First stop band for sound in a laminate of two layers

Longitudinal waves cross an infinite laminate of period 1, obeying −(p u′)′ = λ w u with λ = (2πν)². Its layers have thicknesses d = 0.6 and 0.4, moduli p = 4 and 1, and densities w = 1.5 and 1. Bound the frequencies ν₁ and ν₂ at the edges of the first gap.

Bounds are rounded outwards (lower ones down, upper ones up). Percentages come from the printed numbers, and those after “at least” are rounded down.

The edges are the two lowest antiperiodic eigenvalues λⱼ = 1/xⱼ, and by Hadamard's theorem the period's transfer matrix has (2 + tr T)/4 = Π(1 − λxⱼ). A layer with r = d/p, m = wd and φ² = λrm multiplies (u, pu′) by [[cos φ, r sin φ/φ], [−λm sin φ/φ, cos φ]]. The running product T is a power series with exact rational coefficients, shown here cut short and rounded:

through layer | r | m | T₁₁ | T₁₂ | T₂₁ | T₂₂
1 | 0.15 | 0.9 | 1 − 0.0675λ + 0.00075938λ² | 0.15 − 0.003375λ | −0.9λ + 0.02025λ² | 1 − 0.0675λ + 0.00075938λ²
2 | 0.4 | 0.4 | 1 − 0.5075λ + 0.024926λ² | 0.55 − 0.053042λ | −1.3λ + 0.12992λ² | 1 − 0.2075λ + 0.010176λ²

The full, unrounded product has
(2 + tr T)/4 ≈ 1 − 0.17875 λ + 0.00877552 λ² − 0.000172275 λ³ + 1.81177×10⁻⁶ λ⁴ − 1.18558×10⁻⁸ λ⁵ + …

The xⱼ are the Green's operator's eigenvalues, all positive, and Newton's identities give its traces sₙ = Σ xⱼⁿ:
s₁ = Σr Σm/4 = 0.55×1.3/4 = 0.17875
s₂ ≈ 0.17875 s₁ − 0.00877552 × 2 ≈ 0.0144005
s₃ ≈ 0.17875 s₂ − 0.00877552 s₁ + 0.000172275 × 3 ≈ 0.00152229
s₄ ≈ 0.17875 s₃ − 0.00877552 s₂ + 0.000172275 s₁ − 1.81177×10⁻⁶ × 4 ≈ 0.000169285
s₅ ≈ 0.17875 s₄ − 0.00877552 s₃ + 0.000172275 s₂ − 1.81177×10⁻⁶ s₁ + 1.18558×10⁻⁸ × 5 ≈ 1.91171×10⁻⁵

Since x₁ ≤ s₁, ν₁ ≥ 0.376 (Lyapunov, Krein). The ratio sₙ/sₙ₋₁ bounds x₁ from below, being a weighted mean of the xⱼ. Likewise the roots of (s₃ − xs₂)(s₅ − xs₄) = (s₄ − xs₃)² are Ritz values, and bound x₁ and x₂ from below. From these s₂ to s₅, x² − 0.14611x + 0.0036900 ≈ 0, so x₁ ≥ 0.11363 and x₂ ≥ 0.0324. Each leaves less of s₅ for the other: x₁⁵ + x₂⁵ ≤ s₅, with x₂ ≤ x₁, gives x₁ ≤ 0.11380 and x₂ ≤ 0.0445. The exact traces confirm all four. Without rounding, in terms of ν = 1/(2π√x), and ending at other traces, against a true gap of about 0.35884 (uncertified, from the roots of 2 + tr T):

last trace | ν₁ | ν₂ | share of the gap proved
1 | ≥ 0.376 | ≥ 0.532 | none
2 | [0.459, 0.561] | ≥ 0.546 | none
3 | [0.469, 0.490] | ≥ 0.602 | 31.2%
4 | [0.4712, 0.4751] | [0.665, 1.237] | 52.9%
5 | [0.47180, 0.47213] | [0.758, 0.884] | 79.7%
6 | [0.471872, 0.471894] | [0.810, 0.840] | 94.2%
7 | [0.4718777, 0.4718791] | [0.8261, 0.8326] | 98.7%
8 | [0.4718780, 0.4718782] | [0.8297, 0.8311] | 99.7%
9 | [0.4718780, 0.4718781] | [0.83051, 0.83079] | 99.9%

Nine traces take 11 ms and forbid 0.4718781 < ν < 0.83051, a band 55% as wide as its central frequency. By their upper bounds, the two edges supply at least 63% and 20% of s₁, and 96% and 3.2% of s₃. The travel time is Σ√(rm) ≈ 0.367 + 0.400, so Bragg's condition gives ν ≈ 0.652, inside the gap.